Temple's bound with a proved gap for a 15-site piece of the square lattice in the Hubbard model

The sites, with one orbital each, lie on a square grid:

 1   2   3   4
 5       6   7   8
 9  10      11  12
    13  14  15

The 17 nearest-neighbour bonds are 1–2–3–4, 6–7–8, 9–10, 11–12, 13–14–15, 1–5, 3–6, 4–7, 5–9, 7–11, 8–12, 10–13 and 11–15. The Hamiltonian is H = −t Σ hᵢⱼ + U Σ nᵢ↑nᵢ↓, where hᵢⱼ = Σσ (c†ᵢσ cⱼσ + h.c.) hops along a bond. Here t = 1 and U = 3, so energies are in units of t.

With five electrons and total spin 1/2, this finite lattice model has 27,300 multiplets, with energies E₀ ≤ E₁ ≤ …. We bound E₀ from both sides, using only products of the Hamiltonian with vectors.

Bounds are rounded outwards: lower ones (including Temple's ρ) down, and upper ones (the mean energies) up. Differences and percentages come from the printed numbers.

Temple's inequality says that a state with mean energy m and variance σ² gives E₀ ≥ m − σ²/(ρ − m), provided that m < ρ ≤ E₁. It follows from ⟨(H − E₀)(H − ρ)⟩ ≥ 0. A Ritz value for E₁ is an upper bound, so it can't serve as ρ. But the repulsion is positive, so no level Eⱼ falls as U grows, and at U = 0 all are known. The one-electron levels are ±2.564, ±1.895, ±1.863, ±1.332, ±1.125, ±0.537, ±0.194 and 0. Listing their occupations from the lowest up, the free doublets begin:

level | occupations | energy
E₀ | 221 | −10.781
E₁ | 212 | −10.749
E₂ | 2201 | −10.250
E₃–E₄ | 2111 | −10.218
E₅ | 2021 | −10.186
E₆ | 122 | −10.080
E₇ | 22001 | −10.043
E₈–E₉ | 21101 | −10.011
E₁₀ | 20201 | −9.979
E₁₁ | 2102 | −9.687
E₁₂ | 2012 | −9.655
E₁₃–E₁₄ | 1211 | −9.549

The free E₁ gives ρ = −10.750, but at U = 3 the best trial state has m = −9.9964359, which is above it. So start from E₁₃ ≥ −9.549 and raise U in steps, with the start and the steps planned from the numerical low spectrum up to the final U. Eⱼ ≥ x means that at most j levels lie below x, so finding i of them in a window under x leaves at most j − i below the window, there and at all larger U. Residuals verify each value to 10⁻⁴ (1 s in all, without the planning).

U | known | eigenvalues found below that | conclusion
0.2 | E₁₃ ≥ −9.549 | −9.5670, −9.5998 | E₁₁ ≥ −9.600
0.85 | E₁₁ ≥ −9.600 | −9.6196, −9.6426, −9.6879, −9.7217, −9.7905, −9.8257, −9.8649, −9.8965, −9.9354 | E₂ ≥ −9.936
3 | E₂ ≥ −9.936 | −9.9683 | E₁ ≥ −9.969

So ρ = −9.969 is valid at U = 3, whereas such a chain from E₁₁ or E₁₂ is estimated to end near −10.02 or −10.00. The trial states are Lanczos vectors grown from the free ground doublet, which has Σ⟨nᵢ↑nᵢ↓⟩ = 0.0329 + 0.0345 + 0.0573 + 2×0.0191 + 0.0320 + 0.0885 + 0.0174 + 0.0262 + 0.0151 + 0.0548 + 0.0183 + 0.0047 + 0.0015 + 0.0085 = 0.4299, and so m ≈ −10.781 + 3×0.4299. The tridiagonal matrix begins with −9.49, −2.25, −1.17, 1.74, −0.77 on its diagonal and 1.71, 2.95, 5.64, 5.01 beside it. Lehmann's bound is Temple's for the vector of the same Krylov space that makes it highest. Widths are shares of the 0.505 that m gains in all.

Lanczos steps | m ≥ E₀ | σ² | ρ − m | Temple | width | Lehmann | width
0 | −9.491 | 2.93 | −0.478 | no bound | – | no bound | –
1 | −9.875 | 0.418 | −0.094 | no bound | – | no bound | –
2 | −9.929 | 0.221 | −0.040 | no bound | – | no bound | –
3 | −9.958 | 0.0939 | −0.011 | no bound | – | no bound | –
4 | −9.97416 | 0.0567 | 0.00516 | −21.0 | 2183% | −18.7 | 1728%
6 | −9.9882 | 0.0194 | 0.0192 | −11.00 | 200% | −10.50 | 101%
8 | −9.99307 | 0.00690 | 0.02407 | −10.28 | 57% | −10.13 | 27%
10 | −9.9946 | 0.00242 | 0.0256 | −10.090 | 19% | −10.035 | 8.0%
12 | −9.995 | 0.000848 | 0.026 | −10.028 | 6.5% | −10.009 | 2.8%
15 | −9.99536 | 0.000260 | 0.02636 | −10.0053 | 2.0% | −9.9985 | 0.62%
20 | −9.9955 | 0.000343 | 0.0265 | −10.009 | 2.7% | −9.9966 | 0.22%
25 | −9.99608 | 0.000695 | 0.02708 | −10.022 | 5.1% | −9.99647 | 0.077%
30 | −9.996408 | 0.000092 | 0.027408 | −9.9998 | 0.67% | −9.996457 | 0.0097%
40 | −9.9964359 | 0.00000020 | 0.0274359 | −9.996444 | 0.0016% | −9.996439 | 0.00061%

Taking E₀ ≈ −9.9964359, after 10 steps the upper bound is off by 0.0018 and Temple's by 0.094. The inequality allows the admixed states to sit at ρ, 0.0274 above E₀, while their typical excitation energy σ²/(m − E₀) is 0.00242/0.0018 ≈ 1.3. Temple's last bound is −9.996444, and Lehmann's best gives −9.996439 ≤ E₀ ≤ −9.9964359. This doublet is nondegenerate, with the next at least 0.0274359 higher.